Intermediate Hamiltonians for the Pöschl–Teller well

In the continuum in three dimensions, H = −∇² + V(r) (ħ = 1, mass ½), with V(r) = −42 sech²(r). Bound the lowest level E with ℓ = 0 and with ℓ = 1, by splitting off a solvable Coulomb Hamiltonian H₀ and projecting the rest on N functions. Errors, in brackets, are relative to the binding energy.

Bounds are rounded outwards (lower ones down, upper ones up), and the Sturmians' κ and Z in the safe direction. Errors come from the printed numbers.

Write H = H₀ + W with W > 0. By Cauchy–Schwarz, W ≥ Σ|i⟩(B⁻¹)ᵢⱼ⟨j| for any N functions, where Bᵢⱼ = ⟨i|1/W|j⟩. Bazley takes H₀'s lowest eigenstates, so the levels are bounded below by those of an N×N matrix, but capped at the first level of H₀ that is left out. Ritz's upper bound uses ⟨i|W|j⟩ in place of B⁻¹. Integrals and eigenvalues are enclosed in interval arithmetic, and errors are measured from the middle of a validated node count's interval. The tables give that matrix's lowest eigenvalue, the cap, and the resulting bounds.

For ℓ = 0, −25.0000001 < E < −24.9999999, and the next level is between −9.001 and −8.999. The base potential −20/r leaves W = 20/r − 42 sech²(r). H₀'s levels begin −100, −25 and −100/9, and its first two reduced radial functions are r e^(−10r) and (1 − 5r)r e^(−5r). In the first, ⟨1/W⟩ ≈ 0.01396492, whose inverse 71.6080 replaces ⟨W⟩ ≈ 159.201. For N = 2, with normalized functions, B ≈ [[0.01396492, −0.01737408], [−0.01737408, 0.2899511]] and B⁻¹ ≈ [[77.3763, 4.63644], [4.63644, 3.72668]].
N | matrix's lowest | cap | lower | Ritz | lower, next level
1 | −28.39 | −25 | −28.4 (14%) | 59.3 (337%) | −25.0 (178%)
2 | −26.63 | −100/9 | −26.7 (6.8%) | −24.55 (1.8%) | −17.27 (92%)
3 | −26.23 | −6.25 | −26.3 (5.2%) | −24.60 (1.6%) | −16.15 (79%)
4 | −26.14 | −4 | −26.2 (4.8%) | −24.61 (1.6%) | −15.53 (73%)
6 | −26.10 | −100/49 | −26.1 (4.4%) | −24.62 (1.5%) | −15.03 (67%)

The deeper base −69/r, tuned for N = 6, has the levels −4761/4, −4761/16 and −529/4. In its lowest state, ⟨1/W⟩ ≈ 0.000653233, whose inverse 1530.85 replaces ⟨W⟩ ≈ 2338.61. For N = 2, with normalized functions, B ≈ [[0.000653233, −0.000258335], [−0.000258335, 0.00285865]] and B⁻¹ ≈ [[1587.59, 143.469], [143.469, 362.781]].
N | matrix's lowest | cap | lower | Ritz | lower, next level
1 | 340.6 | −4761/16 | −298 (1090%) | 1149 (4700%) | −298 (3210%)
2 | 11.83 | −529/4 | −133 (432%) | 33.9 (236%) | −133 (1380%)
3 | −21.79 | −4761/64 | −74.4 (198%) | −18.8 (25%) | −74.4 (727%)
4 | −25.118 | −47.61 | −47.7 (91%) | −24.85 (0.60%) | −47.7 (430%)
6 | −25.140 | −4761/196 | −25.14 (0.56%) | −24.910 (0.36%) | −24.3 (170%)
The cap sets the lower bound on E at N = 1, 2, 3 and 4.

Bound Coulomb states are not complete, but the Sturmians Sₙ, which are r e^(−κr) times Laguerre polynomials orthonormal in the weight 1/r, are. With a base −Z/r, they make H₀ + κ² diagonal, with entries 2κ(n + 1) − Z for n = 0, 1, …. Projecting W on Sₙ/r then proves E ≥ −κ² if that diagonal plus B⁻¹ is positive, and no omitted entry is negative. Any Z ≥ 19 keeps W positive, and Z is taken about as large as the omitted entries allow. The Ritz column uses its own κ, at which −κ² is its result. For N = 1, κ = 5.091 and Z = 20.2 give the entries −10.018 and 0.164, and B⁻¹ ≈ 10.0180066 lifts the first to 6.6×10⁻⁶. For N = 2, κ = 5.0069 and Z = 30 give the entries −19.9862, −9.9724 and 0.0414. Then B ≈ [[0.04669659, −0.01126232], [−0.01126232, 0.06226928]], and the sum [[2.40539, 4.04985], [4.04985, 6.81936]] has determinant 0.0019.
N | κ | Z | lower | Sturmian Ritz | time
1 | 5.091 | 20.2 | −25.92 (3.7%) | −18.1 (28%) | 0.2 s
2 | 5.0069 | 30 | −25.070 (0.28%) | −24.66 (1.4%) | 0.4 s
3 | 5.00031 | 40 | −25.0032 (0.013%) | −24.901 (0.40%) | 0.7 s
4 | 5.00012 | 50 | −25.0013 (0.0052%) | −24.9957 (0.017%) | 1.0 s
6 | 5.0000017 | 70 | −25.000018 (0.000072%) | −24.99951 (0.0020%) | 2.2 s
From below, two Sturmians beat the best result with six bound states.

For ℓ = 1, −15.404490 < E < −15.404489, and the next level is between −3.525 and −3.524. With the base −20/r, H₀'s levels begin −25, −100/9 and −6.25, and its first two reduced radial functions are r²e^(−5r) and (1 − 5r/3)r²e^(−10r/3). In the first, ⟨1/W⟩ ≈ 0.20360978, whose inverse 4.91136 replaces ⟨W⟩ ≈ 17.3804. For N = 2, with normalized functions, B ≈ [[0.2036098, −0.09524103], [−0.09524103, 0.2461385]] and B⁻¹ ≈ [[5.99674, 2.32038], [2.32038, 4.96060]].
N | matrix's lowest | cap | lower | Ritz | lower, next level
1 | −20.09 | −100/9 | −20.1 (30%) | −7.6 (51%) | −11.12 (216%)
2 | −19.41 | −6.25 | −19.5 (27%) | −12.9 (16%) | −6.25 (77%)
3 | −19.06 | −4 | −19.1 (24%) | −13.6 (12%) | −5.75 (63%)
4 | −18.88 | −25/9 | −18.9 (23%) | −13.8 (10%) | −5.75 (63%)
6 | −18.72 | −25/16 | −18.8 (22%) | −14.0 (9.1%) | −5.75 (63%)

The deeper base −62/r, tuned for N = 6, has the levels −961/4, −961/9 and −961/16. In its lowest state, ⟨1/W⟩ ≈ 0.00297758, whose inverse 335.843 replaces ⟨W⟩ ≈ 439.763. For N = 2, with normalized functions, B ≈ [[0.00297758, −0.00124150], [−0.00124150, 0.00863480]] and B⁻¹ ≈ [[357.260, 51.3664], [51.3664, 123.196]].
N | matrix's lowest | cap | lower | Ritz | lower, next level
1 | 95.6 | −961/9 | −106.8 (593%) | 200 (1400%) | −107 (2940%)
2 | −5.18 | −961/16 | −60.1 (290%) | 2.1 (114%) | −60.1 (1610%)
3 | −15.181 | −38.44 | −38.5 (150%) | −14.92 (3.1%) | −38.5 (992%)
4 | −15.404665 | −961/36 | −26.7 (73%) | −15.391 (0.088%) | −26.7 (658%)
6 | −15.40619 | −961/64 | −15.4062 (0.011%) | −15.4005 (0.026%) | −15.1 (328%)
The cap sets the lower bound on E at N = 1, 2, 3 and 4.

With Sturmians, the entries are 2κ(n + 2) − Z. For N = 1, κ = 3.974 and Z = 23.8 give the entries −7.904 and 0.044, and B⁻¹ ≈ 7.906646 lifts the first to 0.0026. For N = 2, κ = 3.9303 and Z = 31 give the entries −15.2788, −7.4182 and 0.4424. Then B ≈ [[0.06412056, −0.009909287], [−0.009909287, 0.06091687]], and the sum [[0.718992, 2.60235], [2.60235, 9.42093]] has determinant 0.0013.
N | κ | Z | lower | Sturmian Ritz | time
1 | 3.974 | 23.8 | −15.80 (2.6%) | −13.8 (10%) | 0.2 s
2 | 3.9303 | 31 | −15.448 (0.28%) | −14.96 (2.9%) | 0.5 s
3 | 3.9265 | 39 | −15.418 (0.088%) | −15.370 (0.22%) | 0.7 s
4 | 3.92513 | 47 | −15.4067 (0.014%) | −15.371 (0.22%) | 1 s
6 | 3.924875 | 62 | −15.40465 (0.0010%) | −15.40381 (0.0044%) | 1.7 s
From below, six Sturmians beat the best result with six bound states.